An electron in a hexagonal nanocrystal with 24 facets

In nm, the crystal is cut out by x ≤ 2, 2x − z ≤ 5, 2x + z ≤ 4 and x + 2z ≤ 5, with their images under rotations by 60° about z. Bound the lowest eigenvalue λ of the continuum −∇² with hard walls, and the confinement energy 38.1λ/m meV for an effective mass of m = 0.04 electron masses.

Bounds are rounded outwards (lower ones down, upper ones up). Gaps, percentages and energies in meV come from the printed bounds.

facet | copies | corners | area | distance from (0, 0, −1/2) | copies×area/distance
x = 2 | 6 | (2, −2√3/3, −1), (2, 2√3/3, −1), (2, 2√3/3, 0), (2, −2√3/3, 0) | 4√3/3 | 2 | 4√3
2x − z = 5 | 6 | (0, 0, −5), (2, 2√3/3, −1), (2, −2√3/3, −1) | 4√15/3 | 9√5/10 | 80√3/9
2x + z = 4 | 6 | (2, −2√3/3, 0), (2, 2√3/3, 0), (1, √3/3, 2), (1, −√3/3, 2) | √15 | 9√5/10 | 20√3/3
x + 2z = 5 | 6 | (1, −√3/3, 2), (1, √3/3, 2), (0, 0, 5/2) | √15/6 | 6√5/5 | 5√3/6

The volume is 16√3/3 + 12√3 + 9√3 + 2√3 = 85√3/3, and a ball of that volume has a lower level (Faber–Krahn), so λ ≥ 1.913. A trial state that is constant on scaled copies of the surface gives λ ≤ π²Σ(area/distance)/(3×volume) ≈ π²×35.315/(3×49.075), at most 2.368.

The section at height z has the area S = 25√3/2 + 5√3 z + √3 z²/2 for −5 ≤ z ≤ −1, 8√3 for −1 ≤ z ≤ 0, 8√3 − 4√3 z + √3 z²/2 for 0 ≤ z ≤ 2 and 50√3 − 40√3 z + 8√3 z² for 2 ≤ z ≤ 5/2. By Faber–Krahn in the plane it costs at least V = (2.4048255…)²π/S, so the lowest level of −f″ + Vf is a lower bound. With each slab's least V, integrate −f″ + Vf = 1.82f downwards from f(5/2) = 0:

down to z | largest S | V ≥ | −f′/f
2 | 3.464 | 5.24 | 2.54
1.5 | 5.413 | 3.35 | 1.51
1 | 7.794 | 2.33 | 1.02
0.5 | 10.61 | 1.71 | 0.636
0 | 13.86 | 1.31 | 0.277
−0.5 | 13.86 | 1.31 | 0.0096
−1 | 13.86 | 1.31 | −0.256
−1.5 | 13.86 | 1.31 | −0.602
−2 | 10.61 | 1.71 | −0.945
−2.5 | 7.794 | 2.33 | −1.28
−3 | 5.413 | 3.35 | −1.40
−3.5 | 3.464 | 5.24 | −0.120
−4 | 1.949 | 9.32 | 2.38
−4.5 | 0.8660 | 20.9 | 4.34
−5 | 0.2165 | 83.9 | 9.06

With no node, λ ≥ 1.82. Among states even under x → −x and y → −y, Liu's Crouzeix–Raviart bound (13127 faces) puts the first two levels above 1.92 and 3.21. Given the second, Lehmann–Goerisch turns each Ritz upper bound into a lower one, here with polynomials on 55 tetrahedra:

degree | functions | lower | upper | gap/upper | time
2 | 74 | 1.95 | 2.15 | 9.3% | 20 ms
3 | 247 | 2.0732 | 2.0803 | 0.34% | 40 ms
4 | 584 | 2.0767 | 2.0785 | 0.087% | 80 ms
6 | 1970 | 2.07779 | 2.07807 | 0.013% | 0.5 s

With 2.07779 ≤ λ ≤ 2.07807, the energy is 1979.09 to 1979.37 meV, of which Faber–Krahn proves 92% and the slices 88%. The lowest level that is odd under x → −x lies in [4.485, 4.499], by the same method, so it is 2292 to 2307 meV higher.